An electron in a layer with image forces and a magnetic field: hypervirial bounds

In effective atomic units, H = −½ d²/dz² − 0.25/z + 0.00125(z − 2.5)² acts in the 1D continuum region 0 < z < 10, with ψ = 0 on both walls. The 1/z term is the attraction to an image charge. A magnetic field B = 0.05 lies in the plane of the walls, and the momentum along them centres its parabola at z = 2.5. Use moments of the density to locate E, the lowest level, and its force on the wall at z = R = 10, meaning −∂E/∂R at fixed potential.

Bounds, including intermediate ones, are rounded outwards (lower ones down, upper ones up), and the e at which the search starts is rounded down. Gaps come from the printed numbers.

With z = 10x and e = 200E, u = ψ obeys −u″ + Qu = eu, where Q = −5/x + 25/16 − (25/2)x + 25x². Let ∫u² dx = 1 and w = u′(1)². For g(0) = 0, the commutator with g∂ + ∂g gives ⟨Dg⟩ = g(1)w, where Dg = ½g‴ + 2(e − Q)g′ − Q′g. So
  g = x: w = 2e + 5⟨1/x⟩ − 25/8 + (75/2)⟨x⟩ − 100⟨x²⟩
  g = x²: w = 4e⟨x⟩ + 15 − (25/4)⟨x⟩ + (125/2)⟨x²⟩ − 150⟨x³⟩
  g = x³: w = 6e⟨x²⟩ + 3 + 25⟨x⟩ − (75/8)⟨x²⟩ + (175/2)⟨x³⟩ − 200⟨x⁴⟩
  g = x⁴: w = 8e⟨x³⟩ + 12⟨x⟩ + 35⟨x²⟩ − (25/2)⟨x³⟩ + (225/2)⟨x⁴⟩ − 250⟨x⁵⟩
  g = x⁵: w = 10e⟨x⁴⟩ + 30⟨x²⟩ + 45⟨x³⟩ − (125/8)⟨x⁴⟩ + (275/2)⟨x⁵⟩ − 300⟨x⁶⟩
  g = x⁶: w = 12e⟨x⁵⟩ + 60⟨x³⟩ + 55⟨x⁴⟩ − (75/4)⟨x⁵⟩ + (325/2)⟨x⁶⟩ − 350⟨x⁷⟩
  g = x⁷: w = 14e⟨x⁶⟩ + 105⟨x⁴⟩ + 65⟨x⁵⟩ − (175/8)⟨x⁶⟩ + (375/2)⟨x⁷⟩ − 400⟨x⁸⟩
If Dg > 0 inside and g(1) ≤ 0, the two sides have opposite signs, so no level has that e. Dg is linear in e, so checking two energies excludes all between. The windows below are placed knowing the levels, from local-energy bounds.

The terms 0.0078125 − 0.00625z + 0.00125z² are at least 0. Removing the wall at z = 10 lowers every level, to the Coulomb level n = 1, so E ≥ −0.25²/(2·1²) = −0.03125. The search therefore starts at e = −7.

g = 3x − 37x² + 105x³ − 135x⁴ + 84x⁵ − 21x⁶ has g(1) = −1 and
  x·Dg = e(6x − 148x² + 630x³ − 1080x⁴ + 840x⁵ − 252x⁶) + 15 − (1995/8)x + (5395/4)x² − (46415/8)x³ + 18945x⁴ − 38655x⁵ + (182775/4)x⁶ − (57225/2)x⁷ + 7350x⁸.
At e = −7 that is 15 − (2331/8)x + (9539/4)x² − (81695/8)x³ + 26505x⁴ − 44535x⁵ + (189831/4)x⁶ − (57225/2)x⁷ + 7350x⁸, which stays above 0.55 on 0 < x < 1, coming closest near x = 0.51.
At e = −6 that is 15 − (2283/8)x + (8947/4)x² − (76655/8)x³ + 25425x⁴ − 43695x⁵ + (188823/4)x⁶ − (57225/2)x⁷ + 7350x⁸, which stays above 0.073 on 0 < x < 1, coming closest near x = 0.47.
This excludes −7 ≤ e ≤ −6.

g = 5x − 213x² + 840x³ − 1468x⁴ + 1378x⁵ − 691x⁶ + 149x⁷ has g(1) = 0 and
  x·Dg = e(10x − 852x² + 5040x³ − 11744x⁴ + 13780x⁵ − 8292x⁶ + 2086x⁷) + 25 − (5525/8)x + (19611/4)x² − (63455/2)x³ + 144350x⁴ − (1508165/4)x⁵ + (2316465/4)x⁶ − (4231575/8)x⁷ + (539575/2)x⁸ − 59600x⁹.
At e = −6 that is 25 − (6005/8)x + (40059/4)x² − (123935/2)x³ + 214814x⁴ − (1838885/4)x⁵ + (2515473/4)x⁶ − (4331703/8)x⁷ + (539575/2)x⁸ − 59600x⁹, which stays above 0.14 on 0 < x < 1, coming closest near x = 0.54.
At e = −4.5 that is 25 − (5885/8)x + (34947/4)x² − (108815/2)x³ + 197198x⁴ − (1756205/4)x⁵ + (2465721/4)x⁶ − (4306671/8)x⁷ + (539575/2)x⁸ − 59600x⁹, which stays above 0.058 on 0 < x < 1, coming closest near x = 0.27.
This excludes −6 ≤ e ≤ −4.5.

g = −7x² + 43x³ − 98x⁴ + 107x⁵ − 57x⁶ + 12x⁷ has g(1) = 0 and
  x·Dg = e(−28x² + 258x³ − 784x⁴ + 1070x⁵ − 684x⁶ + 168x⁷) + 24x − (229/4)x² − (8485/8)x³ + (14865/2)x⁴ − (185375/8)x⁵ + (164245/4)x⁶ − 41625x⁷ + 22200x⁸ − 4800x⁹.
At e = 5 that is 24x − (789/4)x² + (1835/8)x³ + (7025/2)x⁴ − (142575/8)x⁵ + (150565/4)x⁶ − 40785x⁷ + 22200x⁸ − 4800x⁹, which stays above 1.6x on 0 < x < 1, coming closest near x = 0.51.
At e = 11 that is 24x − (1461/4)x² + (14219/8)x³ − (2383/2)x⁴ − (91215/8)x⁵ + (134149/4)x⁶ − 39777x⁷ + 22200x⁸ − 4800x⁹, which stays above 1.3x on 0 < x < 1, coming closest near x = 0.71.
This excludes 5 ≤ e ≤ 11.

Local-energy bounds show that the lowest level is the only one between e = −4.5 and 5, with the next Δ ≈ 29.7 higher. For each degree of g, linear programs extend chains of excluded windows inwards from those two values until the steps become small, each aimed part of the way to the known level and checked exactly. On what is left, any g with g(1) = 1 puts w between the extremes of Dg.
degree | new windows | e ≥ | e ≤ | gap/Δ | w ≥ | w ≤ | seconds
4 | 0 | −4.5 | 5.0 | 0.32 | 0 | 16 | 0.06
6 | 1 | −4.5 | 4.7 | 0.31 | 0 | 12 | 0.09
8 | 15 | −3.4 | −1.4 | 0.067 | 4.3 | 6.3 | 0.4
10 | 13 | −3.3 | −2.0 | 0.044 | 4.75 | 5.70 | 0.4
12 | 25 | −3.12 | −2.57 | 0.019 | 4.87 | 5.30 | 0.8
14 | 4 | −3.07 | −2.59 | 0.016 | 4.91 | 5.29 | 0.3
16 | 5 | −2.98 | −2.60 | 0.013 | 4.98 | 5.28 | 0.5
The best of these give −0.0149 ≤ E ≤ −0.0130, and the force w/(2R³) = w/2000 lies between 0.00249 and 0.00264.

The eigenfunction has e ≈ −2.840, ⟨1/x⟩ ≈ 3.487, ⟨x⟩ ≈ 0.3867 and ⟨x²⟩ ≈ 0.1804 (uncertified), so the first relation reads w ≈ −5.680 + 17.435 − 3.125 + 14.501 − 18.040 ≈ 5.09.